Bounds on the strength of the ⁵B₂ → ⁵A₁ line of quintet CrS

CrS has a bond of 2.12 Å, with z pointing from Cr to S. Ĥ is the Coulomb Hamiltonian of 12 electrons (28 more are frozen) in 10 orbitals: 9σ² 10σ² 4π⁴ 11σ¹ 1δ² 5π¹ of Hartree–Fock (ROHF) in def2-TZVP, and the 2 virtual combinations closest to the MINAO space. The open π shell mixes σ with δ, and labels give the larger part. Its rounded integrals define a finite-basis problem, not the continuum one. Energies are in mEh, with totals counted from E(ROHF) = −1440.823 Eh. The spin-averaged Fock levels are 9σ −795 (91% on S), 10σ −335 (79% on S), 4π −300/−296, 11σ −155 (99% on Cr), 1δ −132/−121, 5π −120/176 and 12σ 56 (72% on Cr). Percentages are uncertified weights of orbitals on atoms and, below, of vectors in excitations i → a of the ROHF determinant (only the largest are listed). The active orbitals are then relaxed to minimize the mean energy of the two states below (CASSCF), and keep their names.

ψ₀ is the lowest of 2060 ⁵B₂ states and ψ₁ the lowest of 2070 ⁵A₁ states (in C₂v), ω above it. In the full point group, either may be one component of a degenerate level. Bound T = |⟨ψ₁|Σy|ψ₀⟩|, with the sum over electrons, in bohr, and this component's oscillator strength f = ⅔ωT² (ω in Eh), given sharp floors under the next level of each symmetry. The trial pairs φ₀, φ₁ start from the determinant with ROHF's occupations and its best combination of single excitations (rank 0/1), and are improved by the Ritz method in their Krylov spaces. Bounds are rounded outwards. Widths are taken from the printed bounds; other table entries, intermediate steps and diagnostics use unrounded values.

As an exception, the bounds on f come from the printed ones on T and ω. The sines s₀ and s₁ and the margin e are rounded up.

ψ₁ is 55% 11σ → 5π, 21% 10σ → 5π and 17% 1δ → 5π. The second levels, rounded down and proved by untimed Cholesky factorizations, are β = 27 for ⁵B₂ (41% 4π → 5π) and 2 for ⁵A₁ (53% 1δ → 5π). Filling the highest eigenvalues of y in these orbitals, 1.13, 0.23, 0.13, 0, 0, 0, 0 and −0.13, with 12 electrons gives ‖Σy‖ ≤ 2.9.

A trial state with mean energy E and spread σ is within an angle tan θ ≤ σ/(β − E) of its target; call the resulting sines s₀ and s₁. Let t = |⟨φ₁|Σy|φ₀⟩|, and let Δ_j = √(‖Σy φ_j‖² − t²) be the size of whatever else the operator makes of φ_j. Splitting each ψ along and across its φ, Cauchy–Schwarz puts T within e = s₁Δ₀ + s₀Δ₁ + s₀s₁‖Σy‖ of t cos θ₀ cos θ₁.

At Krylov 24, tan θ₀ ≤ 3.285/(27 + 60.299) and tan θ₁ ≤ 2.123/(2 + 16.302), so s₀ = 0.0376 and s₁ = 0.116. There t = 0.3121, Δ₀ = 0.954 (56% 9σ → 5π and 10% 9σ 11σ → 5π 12σ) and Δ₁ = 0.542 (22% 4π → 5π and 18% 9σ 11σ → 5π²). So e = 0.116×0.954 + 0.0376×0.542 + 0.0376×0.116×2.9 ≈ 0.15, and T lies between 0.9926×0.3121 − e and 0.3121 + e, in [0.16, 0.46]. Temple's corrections σ²/(β − E) are 0.124 and 0.246, which put ω in [43.75, 44.13] about E₁ − E₀ = 43.997.
trial pair | dimensions | ms | t | Δ₀ | Δ₁ | s₀ | s₁ | T | ω | f
rank 0/1 | 1/20 | 0.4 | 0.1051 | 0.539 | 0.621 | no bound, as E > β | – | – | – | –
Krylov 2 | 2/2 | 19 | 0.1376 | 0.609 | 0.614 | 0.968 | 0.996 | [0, 4.2] | [−934, 528] | ≤ 6.3
Krylov 4 | 4/4 | 37 | 0.1915 | 0.686 | 0.599 | 0.872 | 0.914 | [0, 3.7] | [−63, 208] | ≤ 1.9
Krylov 6 | 6/6 | 52 | 0.2425 | 0.759 | 0.580 | 0.803 | 0.801 | [0, 3.2] | [−2, 160] | ≤ 1.1
Krylov 8 | 8/8 | 66 | 0.2807 | 0.831 | 0.563 | 0.681 | 0.633 | [0, 2.5] | [25, 107] | [0, 0.45]
Krylov 12 | 12/12 | 91 | 0.3064 | 0.909 | 0.548 | 0.339 | 0.399 | [0, 1.3] | [39, 54] | [0, 0.061]
Krylov 16 | 16/16 | 110 | 0.3116 | 0.939 | 0.543 | 0.161 | 0.294 | [0, 0.82] | [42.1, 46.2] | [0, 0.021]
Krylov 24 | 24/24 | 180 | 0.3121 | 0.954 | 0.542 | 0.0376 | 0.116 | [0.16, 0.46] | [43.75, 44.13] | [0.0007, 0.0063]

At Krylov 24, 77% of e comes from the upper state's angle alone; the upper state is 18 below its β, and the lower one 87. T's interval, of first order in the errors, is 97% of its middle wide, while ω's, of second order, is 0.86%. This space has no diffuse or outer correlating orbitals, so the real line can lie far from the model's.

Varying Cr–S, with new orbitals, Krylov 24 gives (omitting any geometry where the exact T or ω is too small, or ψ₁ is far from the starting φ₁):
Cr–S | upper state | s₀ | s₁ | T | ω
1.90 Å | 70% 11σ → 5π and 17% 10σ → 5π | 0.00715 | 0.263 | [0.10, 0.63] | [48.86, 49.80]
2.12 Å | 55% 11σ → 5π and 21% 10σ → 5π | 0.0376 | 0.116 | [0.16, 0.46] | [43.75, 44.13]
2.30 Å | 50% 10σ → 5π and 28% 11σ → 5π | 0.0468 | 0.114 | [0.03, 0.36] | [43.55, 44.19]